Seven quantum particles joined as a network of 10 bonds: bounds from springs

Seven distinguishable particles of mass 1 move in the three-dimensional continuum at zero total momentum. They are bonded along 12, 13, 14, 17, 23, 24, 26, 34, 36, 57, and H = Σpᵢ²/2mᵢ + Σ_bonds v(r), with ħ = 1. Bound the ground-state energy E for v = −1/r and v = r⁴.

Bounds are rounded outwards (lower ones down, upper ones up), and the constants in their formulas in the safe direction. Percentages come from the printed numbers.

If the kinetic energy is at least Σap², with each p conjugate to its bond, then E is at least the sum of the lowest levels e(a) of ap² + v. The naive split divides each particle's 1/2m equally among its bonds. Any springs kr²/2 on the bonds give a split that wastes nothing: if their ground state has ⟨r²⟩ = (3/2)D on a bond, then a = kD²/2 and p = Σₗ⟨rₗ·r⟩pₗ/⟨r²⟩ (optimized Hall–Post). In the tables D, a and e are rounded down in turn, and sums count each bond of a row. For k = 1 the normal modes' z = ω² solve (z − 2)(z − 5)(z² − 5z + 2)(z² − 8z + 14) = 0, and are 0.438, 2, 2.59, 4.56, 5, 5.41, so Σω = ΣD ≈ 10.38.
bonds | naive a | D | a
12, 13 | 1/8 + 1/8 = 1/4 | 0.93505 | 0.43715
14 | 1/8 + 1/6 = 7/24 | 0.97293 | 0.47329
17 | 1/8 + 1/4 = 3/8 | 1.23105 | 0.75774
23 | 1/8 + 1/8 = 1/4 | 0.89442 | 0.39999
24, 34 | 1/8 + 1/6 = 7/24 | 0.96407 | 0.46471
26, 36 | 1/8 + 1/4 = 3/8 | 1.06632 | 0.56851
57 | 1/2 + 1/4 = 3/4 | 1.35377 | 0.91634

For v = −1/r, scaling gives e(a) = −0.25/a. The best springs obey k ∝ 1/D^(3/2), solved by iteration (0.06 s) and rounded.
bond | naive e | e at k = 1 | tuned k | D | a | e
12 (×2) | −1.0000 | −0.5719 | 0.92 | 1.0048 | 0.4644 | −0.5384
14 | −0.8572 | −0.5283 | 0.85 | 1.0557 | 0.4736 | −0.5279
17 | −0.6667 | −0.3300 | 0.26 | 2.3269 | 0.7038 | −0.3553
23 | −1.0000 | −0.6251 | 1 | 0.9491 | 0.4503 | −0.5552
24 (×2) | −0.8572 | −0.5380 | 0.89 | 1.0260 | 0.4684 | −0.5338
26 (×2) | −0.6667 | −0.4398 | 0.63 | 1.2946 | 0.5279 | −0.4736
57 | −0.3334 | −0.2729 | 0.14 | 3.5429 | 0.8786 | −0.2846
Summing over bonds gives E ≥ −7.9051 (naive), −4.8557 (k = 1) and −4.8146 (tuned k). Parabolas α + 0.119 kr²/2 that touch v lie above it, so envelope theory gives Σα + (3/2)Σω ≤ −6.4102 + 12.3815 × √0.119, and E ≤ −2.1390. A Gaussian with variances sD has ⟨H⟩ ≤ 3.0954/s − 7.1121/√s, so E ≤ −4.0852 at s = 0.758. Write it as exp(−ρ²/4s). Any function of this hyperradius ρ sees at most −0.68787∇² − 28.896/ρ in 18 dimensions, the operator that reproduces those terms, so E ≤ −4.2002.
Thus −4.8146 ≤ E ≤ −4.2002. Relative to the best upper bound, the three splits fall short by 88%, 16% and 15%, and the envelope misses by 49%. Tuning the springs closes 6% of the gap left at k = 1.

For v = r⁴, scaling gives e(a) ≥ 3.79967 a^(2/3). The best springs obey k ∝ D, solved by iteration (0.06 s) and rounded.
bond | naive e | e at k = 1 | tuned k | D | a | e
12 (×2) | 1.507 | 2.18859 | 0.78 | 1.05090 | 0.43071 | 2.16705
14 | 1.671 | 2.30761 | 0.8 | 1.08745 | 0.47301 | 2.30670
17 | 1.975 | 3.15810 | 0.94 | 1.27730 | 0.76680 | 3.18322
23 | 1.507 | 2.06274 | 0.74 | 1.01015 | 0.37754 | 1.98482
24 (×2) | 1.671 | 2.27964 | 0.8 | 1.08078 | 0.46723 | 2.28787
26 (×2) | 1.975 | 2.60758 | 0.86 | 1.16220 | 0.58080 | 2.64502
57 | 3.136 | 3.58467 | 1 | 1.35643 | 0.91995 | 3.59408
Summing over bonds gives E ≥ 18.595 (naive), 25.26474 (k = 1) and 25.26870 (tuned k). Parabolas α + 4.04 kr²/2 that touch v lie below it, so envelope theory gives Σα + (3/2)Σω ≥ −7.189 + 14.313 × √4.04, and E ≥ 21.579. A Gaussian with variances sD has ⟨H⟩ ≤ 3.5784/s + 193.82 s², so E ≤ 25.588 at s = 0.21. Functions of its hyperradius see at most −0.79520∇² + 0.53839 ρ⁴ in 18 dimensions, so E ≤ 25.504.
Thus 25.26870 ≤ E ≤ 25.504. Relative to the best upper bound, the three splits fall short by 27%, 0.94% and 0.92%, and the envelope misses by 15%. Tuning the springs closes 2% of the gap left at k = 1.